Barta's bound for the XXZ model on a heptagonal antiprism

For 14 spins 1/2, H = Σ (−SᵢˣSⱼˣ − SᵢʸSⱼʸ + SᵢᶻSⱼᶻ) over 28 bonds: the path 1–2–…–14, 1–7, 1–8, 1–9, 2–9, 2–10, 3–10, 3–11, 4–11, 4–12, 5–12, 5–13, 6–13, 6–14, 7–14, 8–14. Bound the lowest energy E with total Sᶻ = 0, and the step from E to the lowest energy with Sᶻ = 1.

Bounds are rounded outwards (lower ones down, upper ones up) unless marked “about”. Errors and the step's range come from the printed bounds.

Every exchange element is −1/2, though the graph has odd loops, so E ≥ min Hψ/ψ for any ψ > 0 on the 3432 configurations with 7 spins down. If a counts antiparallel bonds, ψ = 1 has Hψ/ψ = 7 − a. As a is at most 20 and averages 28×2×7×7/(14×13) = 196/13, −13 ≤ E ≤ −8.076.

Take ψ = tᵃ with t = 1.22. Exchanging an antiparallel bond's spins adds −½t^(the change in a) to the diagonal energy. The worst configuration at each a:
a | configurations | down spins of the worst | Hψ/ψ
20 | 56 | {1,3,5,6,8,10,12} | −3 − ½(4 + 16t⁻²) ≥ −10.375
18 | 658 | {1,3,4,5,6,8,10} | −2 − ½(3t² + 6 + 9t⁻²) ≥ −10.256
16 | 1232 | {1…6,8} | −1 − ½(7t² + 6 + 3t⁻²) ≥ −10.218
14 | 870 | {1…7} | −½(14t²) ≥ −10.419
12 | 420 | {1,2,4,5,8,9,12} | 1 − ½(4t⁴ + 8t²) ≥ −9.385
10 | 154 | {1,2,3,4,7,8,9} | 2 − ½(2t⁴ + 6t² + 2) ≥ −5.681
8 | 28 | {1,2,3,4,8,9,10} | 3 − ½(2t⁴ + 5t² + t⁻²) ≥ −3.273
6 | 14 | {1,2,3,7,8,9,10} | 4 − ½(4t⁴ + 2t²) ≥ −1.920
So E ≥ −10.419. Raising t worsens the row a = 14, and lowering it a = 20. Numerically, those values of a hold 5.1% and 12% of the true state's weight.

For comparison, H is half the sum of the stars of 4 bonds around every site, with the minima −(4 + 2)/4, so E ≥ ½(−14×1.5) = −10.5.

The eigenvector certifies −9.58884 ≤ E ≤ −9.58883. Barta's and Rayleigh's bounds, each optimized, with parameters counted after symmetry and errors relative to that upper end:
  tᵃ (1 parameter): −10.390 (8.4%) and −9.466 (1.3%)
  a factor per bond (2 parameters): −10.339 (7.8%) and −9.474 (1.2%)
  + pairs at distance 2 (4 parameters): −10.034 (4.6%) and −9.569 (0.21%)
  + all pairs (6 parameters): −9.758 (1.8%) and −9.5849 (0.041%)
Rayleigh's best t is about 1.335, and at its unrounded value Barta's bound is about −12.5.

With 6 spins down, such functions give [−9.482, −9.2282]. So by them alone the step lies between −9.482 + 9.5849 = 0.1029 and −9.2282 + 9.758 = 0.5298. That sector's eigenvector certifies [−9.23242, −9.23241], and the two eigenvectors narrow the difference to [0.35641, 0.35643].